Boundary terms in a cluster bound for the spinless t–V model on a two-dimensional net with hexagons, 8-rings and four sites per cell at n = 1/2

Spinless fermions move on an infinite two-dimensional lattice with sites A, B, C and D in each cell. Each cell's bonds, with the far end's cell offset in brackets, are of three types:
  α: A–B, A–D
  β: C–D, B–C(1,1)
  γ: B–D(1,0), D–B(1,0)
Coordination numbers are 2 for A and C, and 4 for B and D.

  H = Σ_bonds [−t T_ij + V q_i q_j],

with T_ij = c†_i c_j + h.c. and q_i = n_i − ½. Here t = 1 and V = 3. There are n = 1/2 fermions per site, or 2 per cell, and e is the ground-state energy per site.

Take the cluster A00 B00 C00 D00 A10 B10 D10, with sites numbered 1 to 7 in that order. Sites are named by position, so B10 is site B of cell (1,0). Which equalities between the means of equivalent operators raise its lower bound on e most, once the weights of H's own terms are optimized?

Bounds are rounded outwards (lower ones down, upper ones up). Gaps and percentages come from the printed numbers.

Averaging a ground state over the lattice's symmetries keeps its energy and gives equivalent terms equal means. The equivalent sites are B ~ D. So if a cluster operator h has the same total coefficient, for each type of term, as one cell of H, then 4e = ⟨h⟩, which is at least the lowest level λ of h over all sectors of particle number. Particle–hole symmetry makes a chemical potential unnecessary. A cluster's means refer to the lowest state of h, or to a mixture if there are several. The cluster has the bonds α 12 14 56 57, β 34, γ 27 46. Equal weights give
  h = −0.5(T_12 + T_14 + T_56 + T_57) − 2 T_34 − (T_27 + T_46) + 1.5(q_1 q_2 + q_1 q_4 + q_5 q_6 + q_5 q_7) + 6 q_3 q_4 + 3(q_2 q_7 + q_4 q_6),
and e ≥ −1.6837. The largest sector has 35 states. Some of the means that should agree are (uncertified)
  T_12 0.352, T_14 0.120, T_56 0.729, T_57 0.273;
  q_1 q_2 −0.138, q_1 q_4 −0.082, q_5 q_6 −0.225, q_5 q_7 −0.115;
  T_27 0.779, T_46 0.237;
  q_2 q_7 −0.221, q_4 q_6 −0.102.
The optimized weights round to
  h = −0.23 T_12 − 1.43 T_14 − 0.34 T_56 − 2 T_34 − 0.05 T_27 − 1.95 T_46 − 0.12 q_1 q_2 + 5.83 q_1 q_4 − 0.11 q_5 q_6 + 0.4 q_5 q_7 + 6 q_3 q_4 − 0.01 q_2 q_7 + 6.01 q_4 q_6.
With 0, 1, 2, … fermions the lowest levels are about 4.50, −5.77, −5.974, −5.970, −5.970, −5.974, −5.77, 4.50. The proved minimum gives e ≥ −5.9736/4 = −1.4934. A separate certificate, not shown, has less rounded coefficients, and its own minimum over all particle numbers gives −1.4925.

Upper bounds come from trial states. Uncorrelated sites, filled at random, have energy 0. A Hartree–Fock state in a doubled cell (densities that differ by up to 0.90 on equivalent sites) gives e ≤ −1.3342. Separate strips holding 11/12 of the bonds, in matrix-product states of bond dimension 50, give e ≤ −1.2413. A gap is the distance from a lower bound to −1.3342, relative to the energy 1.3342 gained over the uncorrelated sites.

If operators F and G are equivalent in the lattice, a multiple of F − G may be added to h, and the best one forces ⟨F⟩ = ⟨G⟩. For the five types of operator whose means disagree most, among simple ones on up to three orbitals, imposing just the most violated relation gives
  q_1 q_6 − q_1 q_7, with mean 0.056: e ≥ −1.4867;
  T_47 − T_26, with mean 0.056: e ≥ −1.4921;
  q_4 q_7 − q_2 q_6, with mean 0.053: e ≥ −1.4857;
  q_6 T_25 − q_7 T_45, with mean 0.030: e ≥ −1.4918;
  q_1 T_25 − q_1 T_45, with mean 0.023: e ≥ −1.4921.
Each step below makes such trials and keeps the best, reoptimizing all coefficients. An arrow is a translation, and ~ another symmetry.
step | F | G | their sites | ⟨F⟩, ⟨G⟩ before | both after | lower bound | its rise as a share of the starting gap
1 | q_4 q_7 | q_2 q_6 | D00 D10 ~ B00 B10 | −0.092, −0.145 | −0.135 | −1.4857 | 4.3%
2 | q_1 q_6 | q_2 q_5 | A00 B10 ~ B00 A10 | 0.179, 0.127 | 0.178 | −1.4842 | 0.9%
3 | q_2 q_5 | q_4 q_5 | B00 A10 ~ D00 A10 | 0.178, 0.130 | 0.152 | −1.4668 | 11%
4 | q_6 T_24 | q_4 T_67 | B10 B00 D00 ~ D00 B10 D10 | 0.027, −0.015 | 0.005 | −1.4649 | 1.2%
5 | q_7 T_25 | q_6 T_45 | D10 B00 A10 ~ B10 D00 A10 | −0.042, −0.059 | −0.056 | −1.4645 | 0.3%
6 | q_5 T_16 | q_1 T_45 | A10 A00 B10 ~ A00 D00 A10 | 0.051, 0.044 | 0.044 | −1.4643 | 0.1%
7 | q_1 q_7 | q_1 q_6 | A00 D10 ~ A00 B10 | 0.156, 0.152 | 0.152 | −1.4639 | 0.3%
8 | q_6 T_25 | q_7 T_45 | B10 B00 A10 ~ D10 D00 A10 | 0.028, 0.018 | 0.020 | −1.4636 | 0.2%
9 | T_26 | T_47 | B00 B10 ~ D00 D10 | 0.011, −0.025 | −0.023 | −1.4632 | 0.3%

At step 4 the largest mismatch, 0.099 between T_47 and T_26, would have gained 0.0007, against 0.0019 for the one kept.

Optimizing the weights of H's terms imposes 8 relations and gives −1.4925. Whole families add to that:
family | more relations | lower bound | share of that gap closed
+ q_i q_j | 5 | −1.4654 | 17%
+ q_k T_ij | 17 | −1.4862 | 4.0%
+ T_ij | 1 | −1.4921 | 0.3%
+ the families on up to two orbitals together | 6 | −1.4648 | 17%
+ the families on up to three orbitals together | 23 | −1.4623 | 19%
The single families' largest mismatches at the optimized weights are q_1 q_6 0.180 against q_1 q_7 0.124; q_6 T_25 0.041 against q_7 T_45 0.011; T_47 −0.013 against T_26 −0.069.
The last row took 0.2 s from a warm start, and the nine chosen relations reach 97% of its gain over their starting point.

The gap 0.1281 of the best bound splits among the terms of H by the difference of their uncertified means:
term | coefficient per site | mean in the bound | in the best trial state | part of the gap
T_ij on α bonds | −0.5 | 0.3482 | 0.3005 | 0.0239
q_i q_j on α bonds | 1.5 | −0.1792 | −0.2160 | −0.0552
T_ij on β bonds | −0.5 | 0.4289 | 0.2991 | 0.0649
q_i q_j on β bonds | 1.5 | −0.1964 | −0.2160 | −0.0294
T_ij on γ bonds | −0.5 | 0.4617 | 0.1913 | 0.1352
q_i q_j on γ bonds | 1.5 | −0.1863 | −0.1939 | −0.0114
These approximate parts add up to 0.1280.

Result: −1.4623 ≤ e ≤ −1.3342, a gap of 9.6%. The lower bound comes from adding the families on up to three orbitals together, by a separate certificate that is not shown.